Band minimum with Rashba spin–orbit coupling and a Zeeman term, in a hexagonal lattice with plane group p6

A spin-½ particle in the infinite plane has H = p² + 0.3 p₁σy − 0.3 p₂σx + 0.05 σz + V, where p₁ and p₂ are the components of −i∇ along ∇x and across it (on the side of ∇y), and

V = 0.5 C₁ + 0.4 C₂ + 0.3 C₃
C₁ = cos(2x − y) + cos(x − 2y) + cos(x + y)
C₂ = cos 2x + cos 2y + cos(2x − 2y)
C₃ = cos(3x − 2y) + cos(2x + y) + cos(x − 3y)

The coordinates are the phases bᵢ·r of the cell's reciprocal basis, so ∇² = ∂x² + ∂x∂y + ∂y², with energies in units of ħ²b₁²/2m. Reciprocal vectors G = (h, j) have integer entries, and |G|² = h² + hj + j². Bound its least energy E₁ over all Bloch vectors.

Bounds are rounded outwards (lower ones down, upper ones up), and squared distances are rounded up. Percentages come from the printed numbers.

Term by term V ≥ −(0.5×3 + 0.4×3 + 0.3×3) = −3.6, and subdividing the cell proves V ≥ v = −1.39. First bound E₀, the least energy of p² + V, whose eigenfunction is positive and so fully symmetric.

function | t = p² | mean square
f₁ = 1 | 0 | 1
f₂ = cos x + cos y + cos(x − y) | 1 | 3/2
f₃ = cos(2x − y) + cos(x − 2y) + cos(x + y) | 3 | 3/2
f₄ = cos 2x + cos 2y + cos(2x − 2y) | 4 | 3/2
f₅ = cos(3x − y) + cos(2x − 3y) + cos(x + 2y) | 7 | 3/2
f₆ = cos(3x − 2y) + cos(2x + y) + cos(x − 3y) | 7 | 3/2
f₇ = cos 3x + cos 3y + cos(3x − 3y) | 9 | 3/2
f₈ = cos(4x − 2y) + cos(2x − 4y) + cos(2x + 2y) | 12 | 3/2
f₉ = cos(4x − y) + cos(3x − 4y) + cos(x + 3y) | 13 | 3/2
f₁₀ = cos(4x − 3y) + cos(3x + y) + cos(x − 4y) | 13 | 3/2
f₁₁ = cos 4x + cos 4y + cos(4x − 4y) | 16 | 3/2
f₁₂ = cos(5x − 3y) + cos(3x + 2y) + cos(2x − 5y) | 19 | 3/2

C₁f₁ = f₃
C₂f₁ = f₄
C₃f₁ = f₆
Vf₁ = 0.5 f₃ + 0.4 f₄ + 0.3 f₆
C₁f₃ = (3/2) f₁ + f₃ + f₇ + (1/2) f₈
C₂f₃ = f₂ + (1/2) f₅ + (1/2) f₆ + (1/2) f₉ + (1/2) f₁₀
C₃f₃ = (1/2) f₂ + (1/2) f₄ + (1/2) f₅ + (1/2) f₉ + (1/2) f₁₁ + (1/2) f₁₂
Vf₃ = 0.75 f₁ + 0.55 f₂ + 0.5 f₃ + 0.15 f₄ + 0.35 f₅ + 0.2 f₆ + 0.5 f₇ + 0.25 f₈ + 0.35 f₉ + 0.2 f₁₀ + 0.15 f₁₁ + 0.15 f₁₂

Orthogonal to f₁ and f₃, p² + V ≥ t + v ≥ 1 − 1.39 = −0.39. So E = −0.49 is a lower bound if the Schur complement of p² + V − E on f₁ and f₃ is nonnegative. Each other function lowers that by at most the product of its couplings over t + v − E, which leaves [[a, b], [b, c]], with
a = 0.49 − 0.24/3.1 − 0.135/6.1 ≥ 0.3904
c = 5.985 − 0.45375/0.1 − 0.03375/3.1 − 0.24375/6.1 − 0.375/8.1 − 0.09375/11.1 − 0.24375/12.1 − 0.03375/15.1 − 0.03375/18.1 ≥ 1.3176
|b| = |0.75 − 0.09/3.1 − 0.09/6.1| ≤ 0.7063
As a > 0 and ac ≥ b², E₀ ≥ −0.49. From above, f₁ + u f₃ has energy (1.5 u + 5.25 u²)/(1 + 1.5 u²), and u = −0.14 gives E₀ ≤ −0.104. More functions give −0.18223 ≤ E₀ ≤ −0.18222.

Without V the least energy is min [p² − √(0.09 p² + 0.0025)] = −0.05, so E₁ ≥ −1.4400. Multiplying the minimizing spinor plane wave by that eigenfunction gives E₁ ≤ E₀ − 0.05 ≤ −0.2322. Completing squares, H = (p₁ + 0.15σy)² + (p₂ − 0.15σx)² − 0.045 + 0.05σz + V. A gauge field, even a matrix one, can't bring the kinetic energy below that of the spinor's modulus, so this diamagnetic inequality gives E₁ ≥ E₀ − 0.045 − 0.05 ≥ −0.2773. Or give a share s of p² to the spin terms and the rest to V, and add the two parts' least energies. These rows include the best of s = 0.1, 0.2, …, 0.9:

s | spin part ≥ | lattice part ≥ | E₁ ≥
0.1 | −0.2278 | −0.2005 | −0.4283
0.3 | −0.0834 | −0.2500 | −0.3334
0.5 | −0.0589 | −0.3290 | −0.3879

V's symmetries, with the spin turned to match, leave 1/6 of the zone, a triangle with corners Γ = (0, 0), K′ = (2/3, −1/3) and K = (1/3, 1/3). Keep 218 spinor waves, and use H ≥ p² − 0.3 |p| − 1.44 on the rest, with |p| ≥ |G| − max |k|, in a Schur complement at energy 0.4, to get a lower matrix. Cut the domain into cells, and let μ be the lower matrix's least eigenvalue at k, which is at most the lowest band there. For any point c, μ − |k − c|² is concave in k, so its least value at the corners bounds the whole cell. With rounded entries, eight triangles give E₁ ≥ −0.2392:

corners | μ there | c | squared distance to c | least difference
Γ, (1/12, −1/24), (1/24, 1/24) | −0.2371, −0.2361, −0.2361 | (0.03, 0) | 0.0009, 0.0024, 0.0024 | −0.2385
(1/24, 1/24), (1/12, −1/24), (1/12, 1/12) | −0.2361, −0.2361, −0.2319 | (0.08, 0) | 0.0017, 0.0017, 0.0073 | −0.2392
(1/12, −1/24), (1/8, 0), (1/12, 1/12) | −0.2361, −0.2334, −0.2319 | (0.08, 0) | 0.0017, 0.0021, 0.0073 | −0.2392
(1/12, −1/24), (1/6, −1/12), (1/8, 0) | −0.2361, −0.2319, −0.2334 | (0.09, −0.03) | 0.0003, 0.0047, 0.0032 | −0.2366
(1/12, 1/12), (1/6, −1/12), (1/6, 1/6) | −0.2319, −0.2319, −0.2057 | (0.15, 0) | 0.0059, 0.0059, 0.0309 | −0.2378
(1/6, −1/12), (1/3, −1/6), (1/6, 1/6) | −0.2319, −0.2057, −0.2057 | (0.17, −0.01) | 0.0057, 0.0257, 0.0307 | −0.2376
(1/6, 1/6), (1/3, −1/6), K | −0.2057, −0.2057, −0.0938 | (0.28, 0) | 0.0218, 0.0218, 0.1318 | −0.2275
(1/3, −1/6), K′, K | −0.2057, −0.0938, −0.0938 | (0.33, −0.03) | 0.0183, 0.1033, 0.1333 | −0.2271

Ritz's value at Γ gives E₁ ≤ −0.237017. The slack is the distance to the best upper bound, as a share of E₀ − E₁ ≈ 0.0548. Now bisect the worst cell repeatedly, each half keeping its parent's bound if that is better. Here the corner values and distances aren't rounded.

method | E₁ ≥ | slack | time
diamagnetic | −0.2773 | 74% | –
sharing, s = 0.3 | −0.3334 | 176% | –
one triangle | −0.2732 | 66% | 74 ms
eight triangles | −0.2382 | 2.2% | 0.8 s
30 triangles | −0.237048 | 0.057% | 3.0 s
120 triangles | −0.237020 | 0.0055% | 8.1 s

So −0.237020 ≤ E₁ ≤ −0.237017. The spin terms gain between 1.09 and 1.10 times what they do without V. At other couplings:

spin–orbit terms times | E₀ − E₁ | without V | a near-best k
0.5 | [0.0511, 0.0512] | 0.0500 | (0, 0)
1 | [0.0547, 0.0548] | 0.0500 | (0, 0)
1.5 | [0.0703, 0.0705] | 0.0630 | (0.19, 0)